Casimir bounds for Mn₄Cu₃ as a fan of 5 triangles

Sites 1, 2, 5, 6 are Mn²⁺ (s = 5/2); sites 3, 4, 7 are Cu²⁺ (s = 1/2). H = Σ J Sᵢ·Sⱼ over 11 bonds (model values, cm⁻¹):
J = 30 on 1–7, 2–3, 2–7, 3–4, 4–5, 5–7, 6–7
J = 20 on 3–7, 4–7
J = 6 on 1–2, 5–6
Bound E₀, the lowest of its 10,368 energies, by splitting H into solvable pieces.

Bounds are rounded outwards (lower ones down, upper ones up). Gaps, the slack and its shares come from the printed numbers.

If H is a sum of pieces, E₀ is at least the sum of their lowest eigenvalues. S(A) sums the spins on the sites A, so S(A)² = Σ s(s+1) + 2Σ Sᵢ·Sⱼ. Two such spins of sizes a and b, coupled to c (written a ⊗ b → c), have S(A)·S(B) = [c(c+1) − a(a+1) − b(b+1)]/2. Images are under (1 6)(2 5)(3 4).

Minimizing each bond, E₀ ≥ −2×6×(5/2)×(5/2 + 1) − 6×30×(1/2)×(5/2 + 1) − 30×(1/2)×(1/2 + 1) − 2×20×(1/2)×(1/2 + 1) = −472.5. That would need S₇·S(1…6) = −4×1.75 − 2×0.75 = −8.5, below its minimum −6.

A star is a site with some of its neighbours. A linear program shares the couplings among stars:
  10 S₇·S(1…6) ≥ −10×(1/2)×(11 + 1) = −60
  10 S₇·S(1,2,3,5,6) ≥ −10×(1/2)×(21/2 + 1) = −57.5; likewise S₇·S(1,2,4,5,6)
  6 S₂·S(1,3) ≥ −6×(5/2)×(3 + 1) = −60; likewise S₅·S(4,6)
  15 S₃·S(2,4) ≥ −15×(1/2)×(3 + 1) = −30; likewise S₄·S(3,5)
  9 S₂·S₃ ≥ −9×(1/2)×(5/2 + 1) = −15.75; likewise S₄·S₅
Pairs in several pieces get their full J: 3×10 = 30 on 1–7, 2–7; 15 + 9 + 6 = 30 on 2–3; 2×15 = 30 on 3–4; 2×10 = 20 on 3–7 (and pairs equivalent by symmetry). So E₀ ≥ −60 − 2×57.5 − 2×60 − 2×30 − 2×15.75 = −386.5. No weights do better: ⟨Sᵢ·Sⱼ⟩ = −8.25 on 1–2, 5–6; −1.5 on 1–7, 6–7; −1.75 on 2–3, 4–5; −1.25 on 2–7, 5–7; −0.25 on 3–4, 3–7, 4–7 obeys all such inequalities at this energy. But it makes S(1,2,7)² = 18.25 + 2×(−8.25 − 1.5 − 1.25) = −3.75, below its minimum 0.75.

Adding triangles:
  24 S₇·S(1,2,5,6) ≥ −24×(1/2)×(10 + 1) = −132
  3 S(1,2,7)² ≥ 3×(1/2)×(3/2) = 2.25; likewise S(5,6,7)²
  5 S₃·S(2,4) ≥ −5×(1/2)×(3 + 1) = −10; likewise S₄·S(3,5)
  10 S(3,4,7)² ≥ 10×(1/2)×(3/2) = 7.5
  25 S₂·S₃ ≥ −25×(1/2)×(5/2 + 1) = −43.75; likewise S₄·S₅
Pairs in several pieces get their full J: 24 + 6 = 30 on 1–7, 2–7; 25 + 5 = 30 on 2–3; 20 + 2×5 = 30 on 3–4 (and pairs equivalent by symmetry). Subtract the squares' s(s+1) terms, 36×0.75 + 12×8.75 = 132. So E₀ ≥ −132 + 2×2.25 − 2×10 + 7.5 − 2×43.75 − 132 = −359.5. Bicliques such as S(1,3)·S(2,7) gain nothing.

S(A)², S(B)² and S(A)·S(B) commute, so mixed pieces are solvable too, bonded or not:
  16 S₇·S(1…6) + 0.8 S(1…6)² is least at 1/2 ⊗ 5 → 9/2: 16×(−3) + 0.8×30 = −24
  −1.6 S(1,2)·S(4,5,6) + 0.5 S(1,2)² + 0.9 S(4,5,6)² is least at 0 ⊗ 1/2 → 1/2: −1.6×0 + 0.5×0 + 0.9×0.75 = 0.675 [2 images]
  13.1 S₇·S(1,2,5,6) + 0.8 S(1,2,5,6)² is least at 1/2 ⊗ 4 → 7/2: 13.1×(−2.5) + 0.8×20 = −16.75
  6.5 S₃·S(2,4,7) + 0.45 S(2,4,7)² is least at 1/2 ⊗ 7/2 → 3: 6.5×(−2.25) + 0.45×15.75 = −7.5375 [2 images]
  −3.4 S₃·S(1,7) + 0.45 S(1,7)² is least at 1/2 ⊗ 2 → 5/2: −3.4×1 + 0.45×6 = −0.7 [2 images]
  7.7 S₃·S(2,4) − 0.45 S(2,4)² is least at 1/2 ⊗ 3 → 5/2: 7.7×(−2) − 0.45×12 = −20.8 [2 images]
  12.4 S₂·S₃ ≥ −12.4×(1/2)×(5/2 + 1) = −21.7; likewise S₄·S₅
Pairs in several pieces get their full J: 1.8 + 2×1.6 + 1 = 6 on 1–2; 1.8 + 1.6 − 3.4 = 0 on 1–3; 1.6 − 1.6 = 0 on 1–4; 2×1.6 − 2×1.6 = 0 on 1–5, 1–6, 2–5; 16 + 13.1 + 0.9 = 30 on 1–7, 2–7; 12.4 + 7.7 + 6.5 + 1.8 + 1.6 = 30 on 2–3; 1.6 + 0.9 − 0.9 − 1.6 = 0 on 2–4; 2×7.7 + 2×6.5 + 1.6 = 30 on 3–4; 16 + 6.5 + 0.9 − 3.4 = 20 on 3–7 (and pairs equivalent by symmetry). Subtract the squares' s(s+1) terms, 5.2×0.75 + 12.9×8.75 = 116.775. So E₀ ≥ −24 + 2×0.675 − 16.75 − 2×7.5375 − 2×0.7 − 2×20.8 − 2×21.7 − 116.775 = −257.65.

Any state's mean energy bounds E₀ from above. A collinear state with 2, 4, 6 down frustrates 1–7, 3–7, 5–7 and gives −6×37.5 − 7.5 − 5 + 5 + 2×37.5 = −157.5. In a coupled state Sᵢ acts as gᵢS(A) (projection theorem), with g = 1 at first. Joining A to B adds the energy K times the product S(A)·S(B), where K = Σ J gᵢgⱼ over the bonds between them:
  S₂ with S₃, 5/2 ⊗ 1/2 → 2: product (6 − 8.75 − 0.75)/2 = −1.75, K = 30, energy −52.5; g scales by (8.75 − 1.75)/6 = 7/6 and −1/6.
  S₄ with S₅, 1/2 ⊗ 5/2 → 2: product (6 − 0.75 − 8.75)/2 = −1.75, K = 30, energy −52.5; g scales by (0.75 − 1.75)/6 = −1/6 and 7/6.
  S₁ with S(2,3), 5/2 ⊗ 2 → 3/2: product (3.75 − 8.75 − 6)/2 = −5.5, K = 6×(7/6) = 7, energy −38.5; g scales by (8.75 − 5.5)/3.75 = 13/15 and 2/15.
  S(4,5) with S₆, 2 ⊗ 5/2 → 3/2: product (3.75 − 6 − 8.75)/2 = −5.5, K = 6×(7/6) = 7, energy −38.5; g scales by (6 − 5.5)/3.75 = 2/15 and 13/15.
  S(1,2,3) with S(4,5,6), 3/2 ⊗ 3/2 → 3: product (12 − 3.75 − 3.75)/2 = 2.25, K = 30×(−1/45)×(−1/45) = 2/135, energy 1/30; g scales by 1/2 and 1/2.
  S(1…6) with S₇, 3 ⊗ 1/2 → 5/2: product (8.75 − 12 − 0.75)/2 = −2, K = 2×30×(13/30) + 2×30×(7/90) + 2×20×(−1/90) = 272/9, energy −544/9.
So E₀ ≤ −2×52.5 − 2×38.5 + 1/30 − 544/9 = −21817/90, with S = 5/2.

method | certified E₀ | relative gap to −245.59
11 bonds | ≥ −472.50 | 92%
+ 75 stars | ≥ −386.50 | 57%
+ 5 triangles | ≥ −359.50 | 46%
+ 4 bicliques | ≥ −359.50 | 46%
12 pieces as above | ≥ −257.65 | 4.9%
best mixed pieces found (0.1 s) | ≥ −256.10 | 4.3%
SDP, ⟨O†O⟩ ≥ 0 for O linear in the spins (12 moments, <0.1 s) | ≥ −374.45 | 52%
SDP, O quadratic (103 moments, <0.1 s) | ≥ −248.61 | 1.2%
collinear | ≤ −157.50 | 36%
coupled | ≤ −242.41 | 1.3%
diagonalization (blocks ≤ 186, <0.1 s) | −245.60 to −245.59 | 0

Uncertified ⟨Sᵢ·Sⱼ⟩, averaged over images, in the ground state (coupled state in brackets): −6.44 (−6.42) on 1–2, −0.80 (−0.87) on 1–7, −1.71 (−1.75) on 2–3, −0.22 (−0.16) on 2–7, −0.17 (0.001) on 3–4, 0.02 (0.02) on 3–7. The last split's slack, −245.59 + 257.65 = 12.06, divides among its pieces by how far their means in that state (from unrounded correlations) exceed their minima:
piece | mean | minimum | share with images
−1.6 S(1,2)·S(4,5,6) + 0.5 S(1,2)² + 0.9 S(4,5,6)² | 2.4 | 0.675 | 29%
7.7 S₃·S(2,4) − 0.45 S(2,4)² | −19.42 | −20.8 | 23%
−3.4 S₃·S(1,7) + 0.45 S(1,7)² | 0.12 | −0.7 | 14%
16 S₇·S(1…6) + 0.8 S(1…6)² | −22.37 | −24 | 14%
12.4 S₂·S₃ | −21.25 | −21.7 | 7%
6.5 S₃·S(2,4,7) + 0.45 S(2,4,7)² | −7.10 | −7.5375 | 7%
13.1 S₇·S(1,2,5,6) + 0.8 S(1,2,5,6)² | −15.95 | −16.75 | 7%
Rounding makes the shares total 101%.

Diagonalization finds S = 5/2 for the ground state. It puts other total spins, led by 7/2, above −245.28, so at least 0.31 cm⁻¹ higher.